A strict-correlation bound on the ground state of three electrons hopping on 5 sites of a kagome lattice

A finite lattice model has three spin-polarized electrons, at most one per site. Along two unit vectors at 60°, the sites are A (3,0), B (0,1), C (1,1), D (2,1), E (1,2):

       A
  B C D
     E

The gate-screened pair energy 200(1/r − 1/√(r² + 16)) is rounded to w = 151, 70, 55, 34 at squared distances r² = 1, 3, 4, 7. A neutralizing background, −(3/5)Σ_j w_ij, gives the rounded site energies v = A −186, B −186, C −314, D −305, E −256. With n_i counting the particles on site i, the Hamiltonian is Ĥ = T + Σ v_i n_i + W, where W is the total repulsion and T hops with amplitude −t = −50 along the bonds AD, BC, CD, CE, DE. E₀ is its lowest eigenvalue.

Bounds are rounded outwards (lower ones down, upper ones up). Gaps come from the printed numbers.

The pair energies are
   B   C   D   E
A 34  70 151  55
B    151  55  70
C        151 151
D            151

Upper bounds. Without hopping, the best configuration (list of occupied sites) is ACE, with repulsion 70 + 55 + 151 = 276 and site energy −756, so E₀ ≤ −480. A trial vector from diagonalizing 10 states gives E₀ ≤ −602.14, with ⟨n⟩ = A 0.74, B 0.72, C 0.43, D 0.41, E 0.70. Gaps are relative to the 122.14 that hopping gains.

Lower bounds. For any potential u, Ĥ = (T + Σ (v_i + u_i) n_i) + (W − Σ u_i n_i). The first part describes free fermions, and is at least the sum of its lowest filled levels, which are rounded down here. The second is classical, and is at least its minimum over the 10 configurations.
1. Take u = 0. The filled levels sum to −404.71 − 284.75 − 229.35 = −918.81. The classical minimum is 159, at ABE. So E₀ ≥ −759.81 (gap 129%).
2. Take u = −v, which leaves bare hopping. The filled levels sum to −115.14 − 30.91 + 0.00 = −146.05. The classical minimum is 276 − 756 = −480, at ACE. So E₀ ≥ −626.05 (gap 20%).
3. Take the mean field of the trial occupations, Σ_{j≠i} w_ij ⟨n_j⟩, rounded and shifted: u = (0, 7, 173, 167, 63). The filled levels sum to −276.26 − 204.67 − 185.67 = −666.60. The classical minimum is 357 − 347 = 10, at BCD. So E₀ ≥ −656.60 (gap 45%).
4. Maximize over u, which is Kohn–Sham theory with the strictly correlated functional, and round: u = (0, 0, 117, 117, 36). The filled levels sum to −314.80 − 218.78 − 198.92 = −732.50. The classical minimum is 240 − 117 = 123, at ABD (tied with ABE, ACE, BCD and BDE). So E₀ ≥ −609.50 (gap 6.0%).

Before u is rounded, mixtures of the free ground states and of the classical minima share one density, A 0.68, B 0.65, C 0.48, D 0.45, E 0.74 (uncertified). The determinant of the filled levels is itself a trial state, with energy at most −599.7. The gap of 7.36 has two sources: the trial vector lies 1.68 above step 4's sum of levels and 5.68 above its classical minimum. Eight of the vector's likeliest configurations are
configuration | repulsion W | Σu | W − Σu above its minimum | probability
ABE | 34 + 55 + 70 = 159 | 36 | 0 | 0.305
ACE | 70 + 55 + 151 = 276 | 153 | 0 | 0.181
BDE | 55 + 70 + 151 = 276 | 153 | 0 | 0.157
ABD | 34 + 151 + 55 = 240 | 117 | 0 | 0.107
ABC | 34 + 70 + 151 = 255 | 117 | 15 | 0.103
CDE | 151 + 151 + 151 = 453 | 270 | 60 | 0.052
BCD | 151 + 55 + 151 = 357 | 234 | 0 | 0.048
ACD | 70 + 151 + 151 = 372 | 234 | 15 | 0.043

Changing the hopping, with u optimized anew and each gap relative to that hopping's gain:
t | E₀ ≥, with u = 0 | E₀ ≥, best u | E₀ ≤ | gap
3 | −716.2 | −483.76 | −481.28 | 194%
10 | −717.7 | −499.88 | −493.04 | 52%
30 | −731.5 | −552.86 | −545.34 | 12%
50 | −759.9 | −609.50 | −602.14 | 6.0%
100 | −873.1 | −754.06 | −746.89 | 2.7%
300 | −1436.8 | −1337.22 | −1330.17 | 0.83%